Grand potential of free fermions on the square-centred square–octagon lattice at T = 1

The infinite square-centred square–octagon lattice has sites A to E in each cell (r₁,r₂). The bonds are A–B, A–C, A–D, A–E(0,−1), B–C, B–D(−1,0), B–E, C–D, C–E, D–E and their translates, where a bare letter means cell 0. Spinless fermions hop with the one-particle matrix h, whose elements are −1 on every bond, at zero chemical potential. With Boltzmann's constant 1, bound W = −T ln 2 − Ω, where Ω is the grand potential per site.

Bounds are rounded outwards (lower ones down, upper ones up), and the gaps between them come from the printed numbers.

Over h's eigenvalues ε, Ω = ⟨ε⟩/2 − T⟨ln 2cosh(ε/2T)⟩. So W is the mean of g(x) = ln cosh((1/2)√x) over the spectrum of x = h². As a sum of T ln(1 + x/ν²) over Matsubara frequencies ν, g has derivatives of alternating sign. The largest absolute row sum of h is 4, so x ≤ 16.

Summing the squares in a row of hᵏ gives the diagonal of h²ᵏ.
At A, B, D and E, h²: 4×1² = 4; h⁴: 4² + 3² + 2² + 7×1² = 36; h⁶: 2×10² + 9² + 7² + 2×4² + 2×3² + 2² + 12×1² = 396.
At C, h²: 4×1² = 4; h⁴: 4² + 4×2² + 4×1² = 36; h⁶: 4×9² + 8² + 4×2² + 12×1² = 416; h⁸: 36² + 4×28² + 4×12² + 4×4² + 12×3² + 8×1² = 5188.

For k = 0, 1, …, the moments mₖ = ⟨xᵏ⟩ begin 1, 4, 36, 400, 24276/5, 62080, 822480, 55923104/5. The means of (16 − x)xᵏ begin 12, 28, 176, 7724/5, 78016/5, 170800.

A Gauss, Radau or Lobatto rule replaces the spectrum by a few weighted nodes with the same moments up to order K, fixing none, one or both ends of x's range as nodes. The others are the roots of a polynomial that is orthogonal under the weight which vanishes at those ends. The rule integrates a Hermite interpolant of g, whose remainder has one sign, so rules with a node at 0 give lower bounds and the others upper bounds.
K = 1: Lobatto gives (3/4) g(0) + (1/4) g(16), so W ≥ 0.331.
   Gauss gives g(4), so W ≤ 0.434.
K = 2: Radau gives (5/9) g(0) + (4/9) g(9), so W ≥ 0.380.
   Radau gives (36/41) g(7/3) + (5/41) g(16) ≈ 0.2345 + 0.1616, so W ≤ 0.397.
K = 3: Lobatto gives (83/176) g(0) + (343/748) g(44/7) + (19/272) g(16) ≈ 0 + 0.29291 + 0.09256, so W ≥ 0.3854.
   Gauss, from the roots of 5x² − 64x + 76, gives 0.7364 g((32 − 2√161)/5) + 0.26357 g((32 + 2√161)/5) ≈ 0.11574 + 0.27249, so W ≤ 0.3883.
K = 4: Radau, from the roots of 95x² − 1569x + 4621, gives 0.3820 g(0) + 0.433840 g(3.83628) + 0.184208 g(12.6795) ≈ 0 + 0.181398 + 0.205445, so W ≥ 0.38684.
   Radau, from the roots of 415x² − 4253x + 3837, gives 0.67065 g(0.99971) + 0.287359 g(9.24848) + 0.041995 g(16) ≈ 0.080532 + 0.251178 + 0.055643, so W ≤ 0.38736.
K = 5: Lobatto, from the roots of 6395x² − 85940x + 187373, gives 0.3228 g(0) + 0.42752 g(2.7382) + 0.2200 g(10.70) + 0.02971 g(16) ≈ 0 + 0.13216 + 0.21552 + 0.03937, so W ≥ 0.38705.
   Gauss, from the roots of 8825x³ − 187920x² + 969019x − 640956, gives 0.60829 g(0.77317) + 0.268519 g(6.89312) + 0.1231863 g(13.62777) ≈ 0.056987 + 0.185142 + 0.145024, so W ≤ 0.38716.
K = 6: Radau, from the roots of 267065x³ − 6599915x² + 44404000x − 63807997, gives 0.2658 g(0) + 0.4243930 g(1.965538) + 0.218835 g(8.58023) + 0.0909286 g(14.1670) ≈ 0 + 0.096705 + 0.180214 + 0.110181, so W ≥ 0.387100.
   Radau, from the roots of 1209595x³ − 21768725x² + 91943760x − 50976003, gives 0.56497 g(0.65119) + 0.252586 g(5.43239) + 0.161290 g(11.9131) + 0.0211552 g(16) ≈ 0.044792 + 0.142714 + 0.171584 + 0.028031, so W ≤ 0.387121.

Gaps are relative to the last row's midpoint, W ≈ 0.387.
K | W ≥ | W ≤ | gap/W
6 | 0.387100 | 0.387121 | 0.0054%
7 | 0.3871086 | 0.3871128 | 0.0011%
8 | 0.38711020 | 0.38711109 | 0.00023%
9 | 0.38711049 | 0.38711068 | 4.9×10⁻⁵%
These rules and 20 exact moments took 0.2 s. The high-temperature series begins 1/2 − 3/16 + 5/36 − 4913/38400 ≈ 0.3234. Over a range of T, K = 8 gives:
T | W ≥ | W ≤
4 | 0.122198 | 0.122199
2 | 0.230106 | 0.230107
1 | 0.387110 | 0.387112
1/2 | 0.54812 | 0.54838
1/4 | 0.6669 | 0.6716

The derivatives of ½√x tanh(√x/2T) and of √x alternate too. At K = 9, the first gives the energy −0.6314270 ≤ ⟨H − μN⟩ ≤ −0.6314246 per site, hence for the entropy s = (⟨H − μN⟩ − Ω)/T, 0.4488306 ≤ s ≤ 0.4488333. The second gives −0.835 ≤ Ω ≤ −0.807 at T = 0.